A donor with three different masses

The masses along x, y and z are 1, 2.5 and 4. In effective atomic units H = ½p_x² + 0.2p_y² + 0.125p_z² − 1/r. Enclose E, the lowest level with odd parity under x → −x, even parity under y → −y and even parity under z → −z, in the 3D continuum.

Bounds are rounded outwards (lower ones down, upper ones up). Gaps and percentages come from the printed numbers.

Lowering every inverse mass to 0.25 leaves a Coulomb level with n = 2, so E ≥ −1/(2·0.25·2²) ≥ −0.5000. The kinetic energy contains 0.125(p_x² + p_y² + p_z²), 0.075(p_x² + p_y²) and 0.3p_x². Each can take part of the charge, as a Coulomb problem in 3, 2 and 1 dimensions with n ≥ 2, 3/2 and 1. Shares in the ratio 1 : 0.3375 : 0.6 give E ≥ −1/3.875 ≥ −0.2581. From above, the trial function r e^(−λr) with nℓ, abs(m) = 2p, 1 has ⟨H⟩ = 0.365λ² − 0.5λ, and λ = 0.68 gives E ≤ −0.1712.

To prove E ≥ ε, show that H − ε has no negative eigenvalue. For a share t of the kinetic energy, write H − ε = [t(p² + λ²)/2 − 1/r] + W. The bracket is diagonal in the Sturmians, which are Coulomb functions with the common exponent λ and ⟨1/r⟩ = 1. Its entries are tλn − 1, with n = radial nodes + ℓ + 1, so only the first few are negative. W is a sum of squares ‖Xψ‖². Projecting each Xψ on a few Sturmians can only lower it, and leaves a finite matrix (Bazley–Fox).

Take t = 0.25, λ = 1.3 and ε = −0.2113, so that W = 0.375p_x² + 0.075p_y² + 0.00005. Drop the last term, which is positive. Let c₁ to c₈ be ψ's coefficients on (nℓ, abs(m)) = (2p, 1), (3p, 1), (4p, 1), (4f, 3), (4f, 1), (5p, 1), (5f, 3), (5f, 1). The bracket is nonnegative on all others, and on these it gives
  −0.35c₁² − 0.025c₂² + 0.3c₃² + 0.3c₄² + 0.3c₅² + 0.625c₆² + 0.625c₇² + 0.625c₈².
Projected on n ≤ 4, the term in p_x² adds
  0.5726(c₁ + (33/74)c₂ − (8√10/185)c₃ − (18/37)c₄ + 0.3768c₅ − (6√5/185)c₆ − (9√2/74)c₇ + (9√30/370)c₈)²
  + 0.6522(c₂ + (7√10/55)c₃ + (1/33)c₄ − (√15/165)c₅ − (4√5/55)c₆ − (3√2/11)c₇ + (3√30/55)c₈)²
  + 0.5584(c₃ + (√10/42)c₄ − (√6/42)c₅ + (√2/2)c₆ + (2√5/21)c₇ − (2√3/21)c₈)²
  + 0.2786(c₄ + (√2/4)c₇)²
  + 0.2786(c₅ + (√2/4)c₈)²
  + 0.2438(c₆)²
  + 0.2438(c₇)²
  + 0.2438(c₈)².
The term in p_y² adds
  0.03714(c₁ + (3/8)c₂ − (√10/10)c₃ + (3/2)c₄ + (√15/10)c₅ − (3√5/40)c₆ + (3√2/8)c₇ + (√30/40)c₈)²
  + 0.03656(c₂ − (√5/5)c₆ + √2 c₇ + (√30/15)c₈)².
The sum has the diagonal 0.260, 0.783, 0.978, 0.801, 0.668, 1.18, 1.13, 0.993. Eliminating c₈ down to c₁ gives the pivots 0.993, 1.12, 1.16, 0.650, 0.763, 0.859, 0.582, 0.045. With no negative pivots, E ≥ −0.2113.

Now every square is projected on n ≤ N + 1 and ℓ ≤ max ℓ + 1. The upper bound is Rayleigh–Ritz's on n ≤ N, with its own λ, and both are checked in interval arithmetic.
N | max ℓ | functions | λ | t | lower | upper | gap/binding | seconds, given λ
2 | 1 | 1 | 1.3 | 0.24 | −0.205 | −0.171 | 0.18 | 0.02
3 | 2 | 2 | 1 | 0.24 | −0.198 | −0.171 | 0.14 | 0.03
4 | 3 | 5 | 1.2 | 0.25 | −0.1881 | −0.1849 | 0.017 | 0.04
6 | 5 | 14 | 1.2 | 0.24 | −0.18704 | −0.18658 | 0.0025 | 0.04
8 | 7 | 30 | 1.5 | 0.16 | −0.186886 | −0.186819 | 3.6e-4 | 0.04
11 | 10 | 70 | 1.5 | 0.16 | −0.1868571 | −0.1868458 | 6.0e-5 | 0.05
15 | 11 | 154 | 2 | 0.093 | −0.18685180 | −0.18685062 | 6.3e-6 | 0.09
21 | 13 | 336 | 2 | 0.093 | −0.186851036 | −0.186850955 | 4.3e-7 | 0.2
The binding energy obeys 0.186850955 ≤ −E ≤ 0.186851036, and relative gaps use its lower end. The earlier lower bounds fall short of the best upper one by 168% (heaviest mass), 38% (split charge) and 13% (the worked projection).

At N = 11 and ε = −0.1868571, W = 0.42p_x² + 0.12p_y² + 0.045p_z² + 0.0068571. Without the term in p_x², the bound is −0.59; without p_y², the bound is −0.214; without p_z², the bound is −0.199.

Keeping only the lowest angular momenta, at N = 11 and the same λ, with t searched afresh:
max ℓ | its weight in ψ at N = 21 (uncertified) | lower | upper
1 | 0.9236 | −0.200 | −0.171
3 | 0.0715 | −0.1879 | −0.1852
5 | 0.0046 | −0.186937 | −0.18670
7 | 3.0e-4 | −0.186863 | −0.186836

The best Ritz function's moments (uncertified), with the first trial's in brackets, are ⟨1/r⟩ ≈ 0.374 (0.340), ⟨x²⟩ ≈ 10.6 (9.73), ⟨y²⟩ ≈ 1.89 (3.24), ⟨z²⟩ ≈ 1.38 (3.24), ⟨p_x²⟩ ≈ 0.259 (0.277), ⟨p_y²⟩ ≈ 0.156 (0.0925) and ⟨p_z²⟩ ≈ 0.209 (0.0925).

Varying the mass along z:
mass along z | binding at least | at most
1.2 | 0.15239 | 0.15241
2.8 | 0.17725 | 0.17726
4 | 0.18685 | 0.18686
5.6 | 0.19535 | 0.19536

The sector's lowest level of H + gp_z² is concave in g, and its slope is the mean ⟨p_z²⟩. So the chords between lower bounds at ±g and E ≤ −0.186850955 enclose that mean.
g | lower at g | lower at −g | mean ≥ | ≤
0.04 | −0.179428082 | −0.196548421 | 0.185 | 0.243
0.004 | −0.186026941 | −0.187696963 | 0.2060 | 0.2116
0.0004 | −0.186767664 | −0.186934627 | 0.20822 | 0.20918